Gap between bands 1 and 2 of a Dirac cone in a hexagonal superlattice with plane group p31m

In the infinite plane, H = σ·p + U + mσz with p = −i∇ and

U = −0.2 C₂
m = 0.5 − 0.2 C₁
C₁ = cos x + cos y + cos(x − y)
C₂ = sin(2x − y) − sin(x − 2y) − sin(x + y)

The coordinates are the phases of the reciprocal basis vectors b₁ and b₂, the second anticlockwise of the first, and energies are in units of ħ|b₁| times the cone's velocity. Reciprocal vectors G = (h, j) have integer entries, and |G|² = h² + hj + j². Number the bands in order as …, −1, 1, …, continuing from the bare cones. Bound Δ = min E₂(k) − max E₁(k).

Bounds, including those on ‖W‖ and |k| below, are rounded outwards (lower ones down, upper ones up). Percentages and bounds on Δ come from the printed numbers.

Subdivision bounds the two entries of W = U + mσz: −0.11 ≤ 0.5 − 0.2 C₁ − 0.2 C₂ ≤ 1.07 and −1.07 ≤ −0.5 + 0.2 C₁ − 0.2 C₂ ≤ 0.11. So ‖W‖ ≤ 1.07.

H has no lowest level, so a truncated matrix A gives no bound by itself. In the window |E| < 1.2, and for |k| ≤ 0.578, an omitted wave keeps a margin d = |G| − 0.578 − 1.07 − 1.2. If every d is positive, the omitted block of H − E has an inverse between ±1/d, even while W is being switched on. So by the Schur complement, with N states kept, bands 1 and 2 lie between levels N/2 + 1 and N/2 + 2 of A − R and the same levels of A + R, where R = Σ W|p⟩⟨p|W/d over the omitted states. A bound counts only if it falls inside the window. Where a coarse search puts the edges:

states | least d | E₁ at K, in A | certified | E₂ at M, in A | certified
14 | (√3 − 0.578) − 2.27 ≈ −1.12 | 0.5743 | no bound | 0.7951 | no bound
38 | (√7 − 0.578) − 2.27 ≈ −0.20 | 0.5656 | no bound | 0.7701 | no bound
86 | (√13 − 0.578) − 2.27 ≈ 0.76 | 0.55933 | [0.55884, 0.55979] | 0.7627 | [0.7620, 0.7633]
170 | (√25 − 0.578) − 2.27 ≈ 2.15 | 0.55921 | [0.55920, 0.55921] | 0.76248 | [0.76248, 0.76249]

In A, E₁ is too high with 14, 38 or 86 states, and E₂ is too high with 14, 38 or 86 states. The lattice's symmetries, with the spin turned to match and time reversed for each reflection, leave 1/6 of the zone, a quadrilateral with corners Γ = (0, 0), M = (1/2, 0), M′ = (0, 1/2) and K = (1/3, 1/3).

k | bare cones | E₁ | E₂
Γ | 0, 1.00 | [0.427, 0.428] | [0.968, 0.969]
M | 0.50, 0.50 | [0.541, 0.542] | [0.762, 0.763]
K | 0.58, 0.58 | [0.559, 0.560] | [0.777, 0.778]

A is affine in k. On a triangle, the top Ritz value of A + R in the centre's states up to band 1 is convex, and so greatest at a corner. Six triangles give E₁ ≤ 0.590:

corners | top Ritz value there
Γ, (0, 1/4), (1/6, 1/6) | 0.434, 0.479, 0.495
Γ, (1/4, 0), (1/6, 1/6) | 0.434, 0.479, 0.495
(0, 1/4), M′, (1/6, 1/6) | 0.481, 0.578, 0.496
(1/6, 1/6), M′, K | 0.518, 0.561, 0.590
(1/6, 1/6), M, K | 0.518, 0.562, 0.590
(1/4, 0), M, (1/6, 1/6) | 0.481, 0.578, 0.496

For E₂, add to A − R a large multiple of the projector on the centre's states up to band 1. By its rank, the least eigenvalue is still at most the level that bounds E₂. That is concave, and so least at a corner. Six triangles give E₂ ≥ 0.720:

corners | least eigenvalue there
Γ, (0, 1/4), (1/6, 1/6) | 0.958, 0.856, 0.835
Γ, (1/4, 0), (1/6, 1/6) | 0.958, 0.850, 0.836
(0, 1/4), M′, (1/6, 1/6) | 0.853, 0.721, 0.835
(1/6, 1/6), M′, K | 0.813, 0.737, 0.747
(1/6, 1/6), M, K | 0.811, 0.737, 0.748
(1/4, 0), M, (1/6, 1/6) | 0.847, 0.720, 0.835

Conversely, E₁ ≥ 0.5592069 at K and E₂ ≤ 0.7624679 at about (0.497, 0), found by the bisection below, so Δ ≤ 0.2032610. The slack is the distance to that, as a share of its size. Now bisect the worst cell repeatedly, each half keeping its parent's bound if that is better.

triangles | max E₁ ≤ | min E₂ ≥ | Δ ≥ | slack | time
6 + 6 | 0.590 | 0.720 | 0.130 | 36% | 0.6 s
24 + 24 | 0.5650 | 0.7584 | 0.1934 | 4.9% | 3.1 s
100 + 100 | 0.5592089 | 0.7624644 | 0.2032555 | 0.0027% | 12 s

So 0.2032555 ≤ Δ ≤ 0.2032610. Discarding the cells whose bounds rule them out puts the maximum within 0.0046 of K and the minimum within 0.017 of (0.497, 0), up to symmetry, so the gap is indirect.